Magnetization steps of spins 1 on a closed ladder of 3 rungs with crossed diagonals

All 6 sites have spin s = 1. H = Σ J Sᵢ·Sⱼ over 15 bonds:
J = 1 on 1–2, 1–3, 1–4, 1–5, 1–6, 2–3, 2–4, 2–5, 2–6, 3–4, 3–5, 3–6, 4–5, 4–6, 5–6
Bound the lowest energy E(S) of each total spin. With M the total Sᶻ, which M are provably the ground state's in H − hM?

Bounds on E(S) are rounded outwards (lower ones down, upper ones up). Gaps, steps and percentages come from the printed numbers.

The polarized state has E(6) = 15×1 = 15. A magnon Σ uᵢS⁻ᵢ lowers this by ε if εuᵢ = Σⱼ J sⱼ(uᵢ − uⱼ). Here Σⱼ J sⱼ is 5 on every site, which leads to ε(ε − 6)⁵ = 0. The largest ε is 6 (5-fold). With each spin split into 2s spins 1/2, magnons are bosons whose hard cores and SᶻSᶻ repulsion (J > 0) only raise the energy, so E(6 − k) ≥ 15 − 6k, and ε is the saturation field. A mode with this ε has u = 1 on {1} and −1 on {2}, and 0 elsewhere.

For S = 1, split H − M into solvable pieces, whose minima add up to a lower bound. S(A) sums the spins on the sites A. M′ is a piece's own M:
  0.5 S(1…6)² − M′ is least at spin 0: 0.5×0 − 1×0 = 0
The pieces' fields total 1 on every site. Subtract the squares' s(s+1) terms, 6. The sum is −6, so at M = S, E(S) ≥ −6 + S.

A moment bound minimizes ⟨H⟩ requiring only ⟨O†O⟩ ≥ 0 for spin polynomials O of a given degree (at degree 3, scalars and vectors on connected sites), and that S² acts as S(S+1) in the moments used. From degree 2 it also uses two facts about a sector's lowest state: ⟨[H, Sᵢ·Sⱼ×Sₖ]⟩ = 0, and ⟨[O, [H, O]]⟩ ≥ 0 for O = Σ c Sᵢ·Sⱼ. At S = 1 the sizes are 1 (<0.1 s), 4 (<0.1 s) and 9 (<0.1 s) moments. Certified bounds on E(S), with the pieces retuned for each S:
S | multiplets | magnons ≥ | pieces ≥ | degree 1 ≥ | degree 2 ≥ | degree 3 ≥ | trial ≤
5 | 5 | 9.000 | 9.000 | 8.999 | 8.999 | 8.999 | 9.000
4 | 15 | 3.000 | 4.000 | 3.999 | 3.999 | 3.999 | 4.001
3 | 29 | −3.000 | 0.000 | −0.001 | −0.001 | −0.001 | 0.001
2 | 40 | −9.000 | −3.000 | −3.001 | −3.001 | −3.001 | −2.999
1 | 36 | −15.000 | −5.000 | −5.001 | −5.001 | −5.001 | −4.999
0 | 15 | −21.000 | −6.000 | −6.001 | −6.001 | −6.001 | −5.999

Relative to the spectrum's width, about 15 + 5.999 = 20.999, the worst gaps to the trial energies are 71% for magnons (at S = 0), mere rounding for pieces, mere rounding for degree 1, mere rounding for degree 2 and mere rounding for degree 3.

M = S is lowest wherever its trial energy − hS is below the lower bound − hS′ of every other spin S′. That proves these steps below saturation:
  M = 0 between h = 0 and −5 + 5.999 = 0.999
  M = 1 between h = −4.999 + 6 = 1.001 and −3 + 4.999 = 1.999
  M = 2 between h = −2.999 + 5 = 2.001 and 0 + 2.999 = 2.999
  M = 3 between h = 0.001 + 3 = 3.001 and 4 − 0.001 = 3.999
  M = 4 between h = 4.001 + 0 = 4.001 and 9 − 4.001 = 4.999
  M = 5 between h = 9 − 4 = 5 and 15 − 9 = 6
The widest of these, at 5/6 of the full M, spans 17% of the saturation field.